Rydberg blockade on a triangulated polyhedron with 20 vertices, at detuning Δ = 6

Among 20 atoms, the blockaded pairs are the path 1–2–…–20, 1–3, 1–9, 1–16, 1–17, 2–4, 2–6, 2–9, 3–13, 3–15, 3–16, 4–6, 4–13, 5–7, 5–12, 5–13, 6–8, 6–9, 7–11, 7–12, 8–10, 8–11, 9–17, 10–17, 10–19, 11–19, 11–20, 12–14, 12–20, 13–15, 14–18, 14–20, 15–18, 16–18, 17–19, 18–20. No such pair may be doubly excited. In units of half the Rabi frequency, H = −Σ σˣᵢ − Δk on the allowed configurations, where k counts excited atoms and Δ = 6. Bound the lowest energy E₀.

Bounds, including those on Hψ/ψ, ⟨k⟩ and the cliques' levels, are rounded outwards (lower ones down, upper ones up). Widths come from the printed bounds.

Keeping the blockade only inside the cliques {1,2,9}, {3,13,15}, {4,5,6}, {7,8,11}, {10,19}, {12,14,20}, {16,17,18} enlarges the space, which can only lower the energy. Each clique is then a superatom whose drive grows as √size, with lowest level −(6 + √(36 + 4×3))/2 > −6.465 and −(6 + √(36 + 4×2))/2 > −6.317, so E₀ ≥ −6×6.465 − 6.317 = −45.107.

Off-diagonal elements are ≤ 0, so E₀ ≥ min Hψ/ψ for any ψ > 0 (Barta). The N(k) configurations with k excitations leave at most F(k) atoms free to be excited. Take ψ = 1.95ᵏ. Then Hψ/ψ (last column) is lowest for an excited set that leaves the most free:
k | N | such a set | its free atoms | F | −k/1.95 − 6k − 1.95F ≥
0 | 1 | {} | {1…20} | 20 | −39
1 | 20 | {1} | {4…8,10…15,18,19,20} | 14 | −33.82
2 | 136 | {1,4} | {7,8,10,11,12,14,15,18,19,20} | 10 | −32.53
3 | 372 | {1,4,15} | {7,8,10,11,12,19,20} | 7 | −33.19
4 | 380 | {1,4,7,10} | {14,15,18,20} | 4 | −33.86
5 | 108 | {1,4,7,10,15} | {20} | 1 | −34.52
6 | 6 | {1,4,7,10,15,20} | {} | 0 | −39.08
So this ψ gives E₀ ≥ −39.08. From above, ψ = 17ᵏ weights the rows by N×289ᵏ, mostly k = 5 (5.86%) and k = 6 (94.07%). The unrounded weights give ⟨k⟩ ≥ 5.939, so E₀ ≤ −(6 + 2/17)⟨k⟩ ≤ −36.33.

Now let ψ be any function of k. Barta gives E₀ ≥ −37.12 if every ratio r(k) = ψ(k+1)/ψ(k) has F(k)r(k) ≤ 37.12 − 6k − k/r(k−1). Rounding each down:
  r(0) = 37.12/20 → 1.856
  r(1) = (37.12 − 6 − 1/1.856)/14 → 2.184
  r(2) = (37.12 − 12 − 2/2.184)/10 → 2.42
  r(3) = (37.12 − 18 − 3/2.42)/7 → 2.554
  r(4) = (37.12 − 24 − 4/2.554)/4 → 2.888
  r(5) = (37.12 − 30 − 5/2.888)/1 → 5.388
and finally 37.12 − 36 − 6/5.388 ≈ 0.0064 ≥ 0. This is a tridiagonal eigenproblem with squared off-diagonals (k+1)F(k) = 20, 28, 30, 28, 20, 6. Rayleigh's upper bound replaces F(k) by its mean (k+1)N(k+1)/N(k), giving 20, 2²×136/20 ≈ 27.2, 3²×372/136 ≈ 24.6, 4²×380/372 ≈ 16.3, 5²×108/380 ≈ 7.11, 6²×6/108 ≈ 2.00.

Or each excited atom brings its own factor:
atoms | neighbours | factor | true occupation ≈
1, 5, 10, 14 | 1: {2,3,9,16,17} | 1.92 | 0.37
2, 4, 7, 8, 15, 16, 19, 20 | 2: {1,3,4,6,9} | 2.7 | 0.49
3, 6, 11, 18 | 3: {1,2,4,13,15,16} | 0.4 | <0.0001
9, 12, 13, 17 | 9: {1,2,6,8,10,17} | 1.92 | 0.12
Of the 1023 configurations, none is worse than the first of these three:
  none excited, all free: −8×1.92 − 8×2.7 − 4×0.4 ≥ −38.560
  {3,6,11,14,17} excited, none free: −30 − 3/0.4 − 2/1.92 ≥ −38.542
  {1,4,8,12,15,19} excited, none free: −36 − 2/1.92 − 4/2.7 ≥ −38.524
So E₀ ≥ −38.560, against −39.08 with one factor.

Barta's and Rayleigh's bounds, each optimized separately, with parameters counted after symmetry and widths relative to the 0.9759 that driving provably gains below −36:
  ψ(k), from the two tridiagonal eigenvalues (6 parameters): [−37.1147, −36.3492], 78%
  a factor per excited atom (4 parameters): [−38.5258, −36.4707], 211%
  × a function of k (9 parameters): [−37.1099, −36.4882], 64%
  × a factor per free atom (13 parameters, 0.1 s): [−37.0093, −36.9273], 8.4%
  × second-neighbour pair factors (24 parameters): [−37.0029, −36.9736], 3.0%
  eigenvector (all 1023 configurations): [−36.9760, −36.9759]

Eigenvectors also give E₀ ≥ −35.5165 at Δ = 5.75 and −38.4385 at 6.25. By concavity in Δ, the ground state's ⟨k⟩ lies between 4(36.9759 − 35.5165) = 5.8376 and 4(38.4385 − 36.9759) = 5.8504. So a measurement finds one of the 6 maximum independent sets with probability ≥ ⟨k⟩ − 5 ≥ 0.8376 (numerically 0.85).